The 5pπ level of Be³⁺ beside an antiproton at R = 15 bohr

An electron in ℝ³ has H = −½Δ − 4/r_A + 1/r_B in atomic units, with A and B fixed 15 apart. In ξ = (r_A+r_B)/15 and η = (r_B−r_A)/15, 5pπ has axial angular momentum m = 1, 3 nodes in ξ and no node in η. We enclose the 5pπ eigenvalue E.

Bounds are rounded outwards (lower ones down, upper ones up). Gaps and percentages come from the printed numbers, unless stated otherwise.

At R = 0 the level is the 5p state of charge 3, at −9/50. At large R, 5pπ becomes A's n = 5 parabolic state with n₁ = 3, n₂ = 0, at −8/25. The multipole series −8/25 + 1/R − 45/(8R²) + 375/(16R³) estimates −0.2714, without proof.

With E = −(2/225)p², 2r_Ar_B(H−E) splits into
X = −∂(ξ²−1)∂ + 1/(ξ²−1) + p²(ξ²−1) − 45ξ on ξ > 1 and Y = −∂(1−η²)∂ + 1/(1−η²) + p²(1−η²) − 75η on |η| < 1.
Let α be X's fourth eigenvalue, and β Y's lowest. Both grow with p, and they cancel at the p of 5pπ. So any p and λ with α ≥ λ ≥ −β prove E ≥ −(2/225)p², and the reverse inequalities prove the reverse.

For a lower bound take p = 5.57 and λ = 43.5, and put ν = 45/2p = 2250/557 and x = 11.14(ξ−1). Expand in Laguerre functions, f = √x e^(−x/2) Σ cₖLₖ⁽¹⁾(x), whose squared norms go as the binomials C(k+1,1). X is the diagonal 22.28(k+1) − ν(ν−1) − 45, plus D†D with D = x d/dx + x/2 − 1693/557, minus 5.57/(x+22.28). D†D is a sum of squares that link neighbouring k. The last term is −1/4 plus more squares, since f²x/(x+22.28) is the minimum of (f−d)² + xd²/22.28 over a second series d with coefficients dₖ. Dropping the squares that reach k ≥ 5 can only lower X − 43.5. It leaves a diagonal tail ≥ 32.6 and this form, exact in the proof and rounded here:
−78.75c₀² − 112.9c₁² − 102.6c₂² − 47.63c₃² + 51.86c₄² + (2.539c₀ + 2c₁)² + 2(1.539c₁ + 3c₂)² + 3(0.5395c₂ + 4c₃)² + 4(−0.4605c₃ + 5c₄)² + 0.25(c₀ − d₀)² + 0.5(c₁ − d₁)² + 0.75(c₂ − d₂)² + (c₃ − d₃)² + 1.25(c₄ − d₄)² + 0.02244(d₀ − d₁)² + 0.06732(d₁ − d₂)² + 0.1346(d₂ − d₃)² + 0.2244(d₃ − d₄)².
Gaussian elimination, here and below on the exact form, gives the pivots 0.272 (d₀), −72.3 (c₀), 0.588 (d₁), −104 (c₁), 0.944 (d₂), −82.7 (c₂), 1.34 (d₃), 1.96 (c₃), 1.42 (d₄), 107 (c₄). Each negative one counts an eigenvalue under λ, and with 3 negative pivots, α ≥ 43.5.

On series Σ (2l+1)uₗPₗ⁽¹⁾(η) of associated Legendre functions, Y + 43.5 has the form Σ C(l+1,2)[(2l+1)(l²+l−31.5)uₗ² + 75(l+2)(uₗ−uₗ₊₁)² + 31.0249(l+2)(l+3)(uₗ−uₗ₊₂)²/(2l+3)]. Dropping the squares that reach l ≥ 9 leaves a tail ≥ 58.5 and this symmetric 8×8 band matrix:
l | diagonal | to l+1 | to l+2 | pivot
1 | 211.0 | −225 | −74.46 | 211
2 | 1008 | −900 | −265.9 | 768
3 | 3026 | −2250 | −620.5 | 1751
4 | 7166 | −4500 | −1185 | 3246
5 | 14753 | −7875 | −2005 | 5493
6 | 27653 | −12600 | −3127 | 9553
7 | 43795 | −18900 | – | 15609
8 | 46813 | – | – | 8266
With no negative pivot, β ≥ −43.5 and E ≥ −(2/225)(5.57)² ≥ −0.2758.

For an upper bound keep every square, but set the coefficients with k ≥ 5 or l ≥ 9 to zero, which can only raise α and β. At p = 5.52, λ = 43 and ν = 375/92, X − 43 gives
−78.71c₀² − 113.3c₁² − 103.6c₂² − 49.87c₃² + 48.06c₄² + (2.576c₀ + 2c₁)² + 2(1.576c₁ + 3c₂)² + 3(0.5761c₂ + 4c₃)² + 4(−0.4239c₃ + 5c₄)² + 5(−1.424c₄)² + 0.25(c₀ − d₀)² + 0.5(c₁ − d₁)² + 0.75(c₂ − d₂)² + (c₃ − d₃)² + 1.25(c₄ − d₄)² + 0.02264(d₀ − d₁)² + 0.06793(d₁ − d₂)² + 0.1359(d₂ − d₃)² + 0.2264(d₃ − d₄)² + 0.3397d₄²,
with pivots 0.273 (d₀), −72.1 (c₀), 0.589 (d₁), −104 (c₁), 0.946 (d₂), −83.6 (c₂), 1.34 (d₃), −0.341 (c₃), 1.86 (d₄), 365 (c₄), so α < 43. Y + 43 gives Σ C(l+1,2)[(2l+1)(l²+l−32)uₗ² + 75(l+2)(uₗ−uₗ₊₁)² + 30.4704(l+2)(l+3)(uₗ−uₗ₊₂)²/(2l+3)], which is about −57345 at (u₁, u₂, u₃, u₄, u₅, u₆, u₇, u₈) = (100, 77, 52, 31, 16, 7, 3, 1). So β < −43 and E < −0.2708.

Keeping N Laguerre and L Legendre terms, and tuning p, gives these bounds on E. The spreads are the distances between the two bounds on α, and on β, at the true p.
N | L | α spread | β spread | lower | upper | gap/(−E) | time
0 | 0 | – | – | −0.533 | none | – | 7 ms
5 | 2 | 0.01 | 61 | −0.419 | −0.168 | 92% | 10 ms
5 | 4 | 0.01 | 23 | −0.358 | −0.245 | 41% | 9 ms
5 | 6 | 0.01 | 6 | −0.295 | −0.269 | 9.5% | 9 ms
5 | 8 | 0.01 | 0.3 | −0.2738 | −0.2723 | 0.55% | 10 ms
5 | 10 | 0.01 | 0.007 | −0.272641 | −0.272568 | 0.027% | 10 ms
6 | 12 | 0.0005 | 8×10⁻⁵ | −0.2725899 | −0.2725876 | 0.00084% | 10 ms
8 | 14 | 1×10⁻⁶ | 4×10⁻⁷ | −0.2725883629 | −0.2725883559 | 2.6×10⁻⁶% | 10 ms
The first row, with no squares, solves 16p + 22.5/p − 506.25/p² = 118.25. With long cuts but one whole group of squares omitted, the bound is −0.327 without D†D (20% too low), −0.323 without 75(1−η) (18% too low), −0.311 without p²(1−η²) (14% too low) and −0.27281 without the differences of the dₖ (0.081% too low). The estimate −0.2714 was 0.44% too high.

Uncertified, the eigenfunctions of X and Y for 5pπ have ⟨ξ⟩ = 1.627, ⟨ξ²⟩ = 2.904, ⟨η⟩ = 0.873 and ⟨η²⟩ = 0.771. So ⟨1/r_A⟩ = (2/15)(1.627 + 0.873)/(2.904 − 0.771) = 0.156, ⟨1/r_B⟩ = (2/15)(1.627 − 0.873)/(2.904 − 0.771) = 0.0471. Their unrounded values give ⟨−½Δ⟩ = 0.305 and, by the virial theorem, dE/dR = −0.0022.

Stretching the pair in 5pπ, cuts that reach a gap of 0.01% before rounding give:
R | p | N | L | E
8 | 2.8 | 6 | 9 | [−0.25029, −0.25027]
15 | 5.5 | 6 | 11 | [−0.27260, −0.27258]
25 | 9.5 | 6 | 13 | [−0.28768, −0.28766]
40 | 15 | 5 | 16 | [−0.29820, −0.29817]
60 | 23 | 5 | 19 | [−0.30481, −0.30478]
120 | 47 | 5 | 26 | [−0.31207, −0.31203]